A stack of three layers of electrons

Fermions with the Coulomb interaction fill parallel planes, each with density 1/(πr_s²) and a neutralizing background in that plane, with no tunnelling. In Hartree units, we bound the ground-state energy per particle, ε, for d = 10, 15 and 40.

Layer | Height z | Charge | r_s | Flavours | Principal masses
1 | 0 | −1 | 30 | 4 | 1
2 | d | −1 | 30 | 2 | 5, 20
3 | 2d | −1 | 15 | 6 | 5

Bounds on ε are rounded outwards (lower ones down, upper ones up). Gaps and the trial's gain come from the printed numbers.

A layer with ν flavours has kinetic energy at least t = 1/(ν m r_s²), and its Fermi sea has the exchange energy −8/(3π√ν r_s), with m the masses' geometric mean and exchange reduced by the ellipse. From above, each layer is independently a sea, a polarized sea or a crystal (a polarized determinant of Gaussians on a triangular lattice). Let x be its share of the particles.

Layer | Share x | t | Exchange | Best state | Kinetic | Potential
1 | 1/6 | 0.000278 | −0.0141 | crystal | 0.00308 | −0.03426
2 | 1/6 | 0.0000556 | −0.0194 | crystal | 0.00100 | −0.03592
3 | 4/6 | 0.000148 | −0.0231 | crystal | 0.00339 | −0.07004
So Σxt = 0.00015 and ε ≤ −0.0554.

From below (Onsager, Lieb–Narnhofer), smear each charge of layer i, and its background, over a ball of radius Rᵢ, and let zᵢⱼ be the layers' distances. By Newton's theorem that can only lower repulsion. The smeared energy is positive, once the self-energies 3x/(5R) are added. A sheet's potential is −2πn|z|, so unsmearing the backgrounds costs xᵢ⟨|zᵢⱼ + h − h′| − zᵢⱼ⟩/r_s,j² for each ordered pair of layers, h and h′ being heights in their balls. Within a layer that's 18xR/(35r_s²). For hollow shells 3/5 and 18/35 become 1/2 and 2/3.

d = 10 | 1 | 2 | 3
R | 20.2 | 16 | 14.9
R/r_s | 0.67 | 0.53 | 0.99
self-energy | 0.00495 | 0.00625 | 0.02685
own background | 0.00192 | 0.00152 | 0.02270
The overlap 2–3 (16 + 14.9 > 10) costs 0.00231, 1–2 (20.2 + 16 > 10) costs 0.00092 and 1–3 (20.2 + 14.9 > 20) costs 0.00035. So ε ≥ 0.00015 − 0.03805 − 0.02614 − 0.00358, which certifies −0.0677.

d = 15 | 1 | 2 | 3
R | 24.4 | 18.4 | 15.5
R/r_s | 0.81 | 0.61 | 1.0
self-energy | 0.00410 | 0.00543 | 0.02581
own background | 0.00232 | 0.00175 | 0.02362
The overlap 2–3 (18.4 + 15.5 > 15) costs 0.00108, 1–2 (24.4 + 18.4 > 15) costs 0.00069 and 1–3 (24.4 + 15.5 > 30) costs 0.00003. So ε ≥ 0.00015 − 0.03534 − 0.02769 − 0.00180, which certifies −0.0647.

d = 40 | 1 | 2 | 3
R | 31 | 30.7 | 16.2
R/r_s | 1.0 | 1.0 | 1.1
self-energy | 0.00323 | 0.00326 | 0.02469
own background | 0.00295 | 0.00292 | 0.02469
The overlap 1–2 (31 + 30.7 > 40) costs 0.00006. The remaining overlap 2–3 costs less than 0.00001. So ε ≥ 0.00015 − 0.03118 − 0.03056 − 0.00007, which certifies −0.0617.

ε ≥ | d = 10 | d = 15 | d = 40
equal shells | −0.0711 (R = 12.6) | −0.0684 (R = 13.5) | −0.0666 (R = 15)
unequal shells | −0.0706 | −0.0674 | −0.0641
unequal balls | −0.0677 | −0.0647 | −0.0617
best gap/0.0556, the trial's gain over Σxt | 22% | 17% | 11%